Deep tunnelling of CD₃ in methanesulfenyl chloride

The CD₃ group of methanesulfenyl chloride (SMILES CSCl) turns about its C–S bond. In cm⁻¹, on 2π-periodic functions,

H = −2.88 d²/dφ² + V, V = 943(1 − cos 3φ)/2 − 6(1 − cos 6φ)/2.

V was fitted to MP2/def2-TZVPP energies along a relaxed scan, and F = 2.88 comes from the reduced moment of inertia; the rounded numbers define H.

The ground state, of energy E₀, has period 2π/3. The lowest level whose state gains a phase exp(2πi/3) over that angle lies higher by δ. Bound δ without subtracting two energies. All claims are about this model, not about experiment.

Bounds on E₀, δ and the integrals M and R are rounded outwards (lower ones down, upper ones up), but the tabulated q± and ψ± to the nearest. Ratios, percentages and bounds on δ come from the printed numbers.

Put θ = 3φ, let ψ be the ground state, and write M = ∫ψ² dθ and R = ∫ψ⁻² dθ over one period. Write the other state as fψ, with f(θ + 2π) = exp(2πi/3)f(θ). Then δ = min 25.92∫ψ²|f′|²/∫ψ²|f|². Over any period f changes by √3|f|, so by Cauchy–Schwarz 3|f|² ≤ R∫ψ²|f′|², and δ ≥ 77.76/(MR). Since 4·6 < 943, V rises all the way from θ = 0 to π, and ψ falls. Now try f = 1 + (exp(2πi/3) − 1)t, with t(θ) = R⁻¹∫₀^θ ψ⁻². It has |f|² = 1 − 3t(1 − t), and ψ²t ≤ θ/R up to π, so ∫ψ²|f|² ≥ M − 3π²/R and δ ≤ 77.76/(MR − 3π²).

A rough E₀ is enough. With c = cos θ, exp(2.85c) has local energy 254.9648 − 397.628c + 216.5352c² ≥ 72.4, which is Barta's lower bound. The state cos^10(θ/2) has ⟨c⟩ = 10/11 and energy 25.92·10²/76 + 943/22 − 6·21/(11·12) ≈ 34.11 + 42.86 − 0.95. So 72.4 ≤ E₀ ≤ 76.1.

Start at the barrier top with ψ = 1, ψ′ = 0, and follow ψ″ = qψ, q = (V − E₀)/25.92, into the well. By Sturm's comparison a larger q makes ψ larger. On 8 steps of 22.5°, use q₊ = (max V − 72.4)/25.92 or q₋ = (min V − 76.1)/25.92, with values of ψ± at each step's end:

θ | V | q₋ | q₊ | ψ₋ | ψ₊
180° to 157.5° | 943.0 to 906.2 | 32.03 | 33.59 | 4.67 | 4.92
157.5° to 135° | 906.2 to 801.9 | 28.00 | 32.17 | 38.1 | 45.6
135° to 112.5° | 801.9 to 646.8 | 22.02 | 28.14 | 256 | 379
112.5° to 90° | 646.8 to 465.5 | 15.02 | 22.16 | 1290 | 2560
90° to 67.5° | 465.5 to 285.9 | 8.096 | 15.17 | 4610 | 13000
67.5° to 45° | 285.9 to 135.1 | 2.276 | 8.239 | 11100 | 46700
45° to 22.5° | 135.1 to 35.0 | −1.585 | 2.419 | 17400 | 114000
22.5° to 0° | 35.0 to 0.0 | −2.936 | −1.442 | held | 182000

The first entries are cosh(5.659π/8) and cosh(5.796π/8). ψ₋ is held constant from the step on which it would turn down, since the true ψ keeps rising. Integrating exactly, M ≤ 2∫ψ₊² ≤ 2.39×10¹⁰ and R ≤ 2∫ψ₋⁻² ≤ 0.3537, which already proves δ ≥ 9.19×10⁻⁹ cm⁻¹. The table refines the steps, and its starred rows use 75.634 ≤ E₀ ≤ 75.635, from 13 plane waves and a Schur complement.

steps | M | R | δ | upper/lower | time
8 | [4.62×10⁸, 2.39×10¹⁰] | [0.3451, 0.3537] | [9.19×10⁻⁹, 4.88×10⁻⁷] | 53 | 1 ms
20 | [1.60×10⁹, 8.21×10⁹] | [0.3454, 0.3479] | [2.72×10⁻⁸, 1.41×10⁻⁷] | 5.2 | 2 ms
100 | [2.99×10⁹, 4.53×10⁹] | [0.3457, 0.3468] | [4.94×10⁻⁸, 7.53×10⁻⁸] | 1.52 | 7 ms
500 | [3.38×10⁹, 4.02×10⁹] | [0.34579, 0.34659] | [5.58×10⁻⁸, 6.66×10⁻⁸] | 1.19 | 30 ms
2500 | [3.47×10⁹, 3.92×10⁹] | [0.34581, 0.34657] | [5.72×10⁻⁸, 6.49×10⁻⁸] | 1.13 | 200 ms
2500* | [3.519×10⁹, 3.563×10⁹] | [0.346462, 0.346474] | [6.298×10⁻⁸, 6.378×10⁻⁸] | 1.013 | 200 ms
20000* | [3.5384×10⁹, 3.5439×10⁹] | [0.3464670, 0.3464686] | [6.3330×10⁻⁸, 6.3429×10⁻⁸] | 1.0016 | 1.2 s

At 2500 steps the rough E₀ accounts for 89% of ln(upper/lower). In the end E₀ is known to 0.001 cm⁻¹ and δ to 9.9×10⁻¹¹, or 0.16% of itself; subtraction would need both levels to 13 digits (uncertified, it gives 6.3379×10⁻⁸). Half a tunnelling period of the CD₃ group in methanesulfenyl chloride is about 0.00026 s. Mathieu's deep-well formula 155.52·√(2/π)·s^(3/4)·exp(−4√s), with s = 943/25.92 ≈ 36.3812 and the term −6(1 − cos 6φ)/2 ignored, gives 6.11×10⁻⁸, or 0.965 times the lower bound.

Gaps and ratios use the printed bounds unless stated. Intermediate decimals and uncertified values are each rounded from full precision. The final bounds are the row with 20000 steps, and the worked staircase is the first row.